Choosing moments to bound the energy of a seven-site cluster with 15 bonds in the Hubbard model

The seven sites have one orbital each, and the 15 bonds are 1–2–3–4–5–6, 1–3, 1–5, 1–6, 2–4, 2–5, 2–6, 2–7, 3–5, 3–6 and 4–6. The Hamiltonian is H = −t Σ hᵢⱼ + U Σ nᵢ↑nᵢ↓, where hᵢⱼ = Σσ (c†ᵢσ cⱼσ + h.c.) hops along a bond. Here t = 1 and U = 4, so energies are in units of t.

E₀ is the lowest energy of this finite lattice model with seven electrons. Which of 10 families of constraints raise a lower bound on it most cheaply?

Bounds are rounded outwards (lower ones down, upper ones up). Unless stated otherwise, gaps and percentages come from the printed numbers.

The one-electron levels are −4.741, −0.490, 0, 1 (twice), 1.447 and 1.785, so seven free electrons leave an open shell, with one in the two orbitals at 1, at a total of −9.46. With the interaction, the best determinant found gives E₀ ≤ −4.0458, and a Lanczos vector of spin 1/2 over 1225 determinants gives E₀ ≤ −4.5409. Their difference, 0.4951, serves as the correlation energy.

A ground state chosen with total Sᶻ = ½ makes the matrix ⟨A†B⟩ positive semidefinite for A, B in any list of operators, and has ⟨A†(Σnᵢ − 7)⟩ = ⟨A†(Sᶻ − ½)⟩ = 0, so the least ⟨H⟩ under these conditions is a lower bound. The first list has 1, cᵢσ, nᵢ, nᵢ↑nᵢ↓, cᵢ↑cᵢ↓, the spins Sᵢ and their adjoints. Averaging over the 12 permutations of the sites that preserve H leaves 110 unknown moments, and the bound is −8.6076. No state has the optimal moments found. They make site 2 empty, single and double with probabilities p₀ = 0.000, p₁ = 1.000 and p₂ = 0.000, for which Cauchy–Schwarz limits √(⟨h₁₂⟩² + ⟨h₂₃⟩² + ⟨h₂₄⟩² + ⟨h₂₅⟩² + ⟨h₂₆⟩² + ⟨h₂₇⟩²) to √(8p₁)(√p₀ + √p₂) = 0.00, yet they have √(0.509² + 0.232² + 0.509² + 0.232² + 0.232² + 1.770²) = 1.95.

At site 1 the equations of motion are
  [c₁↑, H] = −c₂↑ − c₃↑ − c₅↑ − c₆↑ + 4n₁↓c₁↑,
  [n₁↓c₁↑, H] = 4n₁↓c₁↑ − (n₁↓c₂↑ − S⁻₁c₂↓ + c†₂↓c₁↑c₁↓) − (n₁↓c₃↑ − S⁻₁c₃↓ + c†₃↓c₁↑c₁↓) − (n₁↓c₅↑ − S⁻₁c₅↓ + c†₅↓c₁↑c₁↓) − (n₁↓c₆↑ − S⁻₁c₆↓ + c†₆↓c₁↑c₁↓).
They suggest some of these 10 candidates, each taken together with adjoints, spin-rotated images and i ↔ j:
- Hubbard operators: nᵢ↓cᵢ↑ on the 7 sites
- hops: Σσ c†ᵢσ cⱼσ on the 15 bonds
- singlet pairs: cᵢ↑cⱼ↓ − cᵢ↓cⱼ↑ on the 15 bonds
- spin-dressed electrons: Sᶻᵢcⱼ↑ + S⁻ᵢcⱼ↓ on the 15 bonds
- pair-dressed holes: c†ⱼ↓cᵢ↑cᵢ↓ on the 15 bonds
- exchange operators: Sᵢ·Sⱼ on the 15 bonds
- assisted hops: Σσ (nᵢ,−σ − ½)c†ᵢσ cⱼσ on the 15 bonds
- distant spin dressings: Sᶻᵢcₖ↑ + S⁻ᵢcₖ↓ on the 6 pairs i, k two bonds apart
- distant charge dressings: nᵢcₖ↑ on the 6 pairs i, k two bonds apart
- three-site density matrices: ρ ⪰ 0 on the 25 connected triples

Each round tries every candidate left. The table gives the share of the remaining gap that it closes, and in brackets the moments that it adds. Of those that close at least 2% and a third of the round's largest share, the best per added moment is kept. A row ends when its family is kept. We stop after six rounds. Figures for sets whose bounds aren't printed use unrounded values.

candidate | round 1 | round 2 | round 3 | round 4 | round 5 | round 6
Hubbard operators | 70% (44)
hops | 40% (102) | 0% (84) | 3% (54) | 1% (44) | 3% (14) | 5% (14)
singlet pairs | 45% (45) | 2% (36) | 0% (36) | 0% (36) | 1% (10) | 25% (10)
spin-dressed electrons | 0% (215) | 70% (230)
pair-dressed holes | 31% (173) | 7% (211) | 14% (281) | 16% (332) | 24% (185)
exchange operators | 0% (60) | 0% (60) | 0.1% (44) | 1% (28) | 1% (10) | 2% (10)
assisted hops | 45% (253) | 19% (222) | 0.2% (196) | 0.3% (181) | 1% (52) | 1% (52)
distant spin dressings | 0% (79) | 12% (90) | 59% (183)
distant charge dressings | 14% (73) | 3% (81) | 16% (183) | 3% (161) | 5% (121) | 10% (178)
three-site density matrices | 65% (965) | 61% (921) | 63% (749) | 41% (707)

round | added | moments | largest block | seconds for the kept set | E₀ ≥ | gap/correlation energy
1 | Hubbard operators | 154 | 14 | 0.08 | −5.7802 | 250%
2 | spin-dressed electrons | 384 | 25 | 0.4 | −4.9077 | 74%
3 | distant spin dressings | 567 | 32 | 0.9 | −4.6930 | 31%
4 | three-site density matrices | 1274 | 32 | 4.4 | −4.6311 | 18%
5 | pair-dressed holes | 1459 | 47 | 5.8 | −4.6097 | 14%
6 | singlet pairs | 1469 | 47 | 4.6 | −4.5924 | 10%

The spin-dressed electrons work together with the Hubbard operators: they raise the bound by under 0.001 in round 1, but by 0.8725 in round 2. Once the Hubbard operators are in, the gain from assisted hops falls from 1.828 to 0.233. Leaving one family out of the final set multiplies its gap by 5.7 (Hubbard operators), 6.0 (spin-dressed electrons), 1.45 (distant spin dressings), 1.75 (three-site density matrices), 1.74 (pair-dressed holes) and 1.34 (singlet pairs).

Here are some uncertified moments of the optima found, beside the symmetry-averaged trial state's. Spin correlations are left out where the energy needn't fix them yet.

moment | round 1 | round 2 | round 6 | trial state
⟨n₁⟩ | 1.009 | 0.962 | 0.941 | 0.883
⟨n₂⟩ | 0.954 | 1.008 | 1.006 | 1.017
⟨n₃⟩ | 0.997 | 0.999 | 1.015 | 1.047
⟨n₇⟩ | 1.035 | 1.071 | 1.067 | 1.076
⟨n₁↑n₁↓⟩ | 0.072 | 0.076 | 0.072 | 0.048
⟨n₂↑n₂↓⟩ | 0.076 | 0.124 | 0.120 | 0.124
⟨n₃↑n₃↓⟩ | 0.054 | 0.087 | 0.085 | 0.094
⟨n₇↑n₇↓⟩ | 0.083 | 0.122 | 0.121 | 0.127
⟨h₁₂⟩ | 0.476 | 0.450 | 0.378 | 0.336
⟨h₁₃⟩ | 0.546 | 0.587 | 0.588 | 0.638
⟨h₂₃⟩ | 0.364 | 0.287 | 0.299 | 0.294
⟨h₂₇⟩ | 1.188 | 1.346 | 1.354 | 1.385
⟨h₃₅⟩ | 0.375 | 0.306 | 0.209 | 0.095
⟨S₁·S₂⟩ | – | −0.079 | −0.032 | −0.032
⟨S₁·S₃⟩ | – | −0.137 | −0.221 | −0.304
⟨S₂·S₃⟩ | – | −0.003 | 0.002 | 0.014
⟨S₂·S₇⟩ | – | −0.523 | −0.529 | −0.545

The mean occupations per one-electron orbital, each rounded on its own, are:

level | round 1 | round 2 | round 6 | trial state
−4.741 | 1.980 | 1.913 | 1.896 | 1.896
−0.490 | 1.510 | 1.630 | 1.617 | 1.642
0.000 | 1.332 | 1.357 | 1.160 | 1.000
1.000 | 0.810 | 0.846 | 0.911 | 1.000
1.447 | 0.350 | 0.280 | 0.284 | 0.248
1.785 | 0.207 | 0.127 | 0.221 | 0.215

With the multipliers checked in interval arithmetic, the families kept give −4.5924 ≤ E₀ ≤ −4.5409. For other values of U, here is the bracket with the first list and Hubbard operators, and the share of it that one more family closes.

U | −8 | −2 | 1 | 2 | 8 | 16
E₀ ≤ | −29.470 | −13.575 | −7.763 | −6.347 | −2.832 | −1.554
E₀ ≥ | −30.446 | −13.920 | −7.865 | −6.940 | −4.406 | −2.945
hops | 0% | 0% | 0% | 0% | 0% | 0%
singlet pairs | 0% | 0% | 0% | 2% | 6% | 10%
spin-dressed electrons | 21% | 36% | 74% | 67% | 85% | 93%
pair-dressed holes | 25% | 19% | 12% | 11% | 5% | 5%
exchange operators | 0% | 0% | 0% | 0% | 0% | 0%
assisted hops | 8% | 1% | 0.2% | 10% | 38% | 61%
distant spin dressings | 6% | 8% | 32% | 22% | 6% | 3%
distant charge dressings | 16% | 31% | 20% | 6% | 1% | 0.4%
three-site density matrices | 67% | 79% | 71% | 64% | 67% | 74%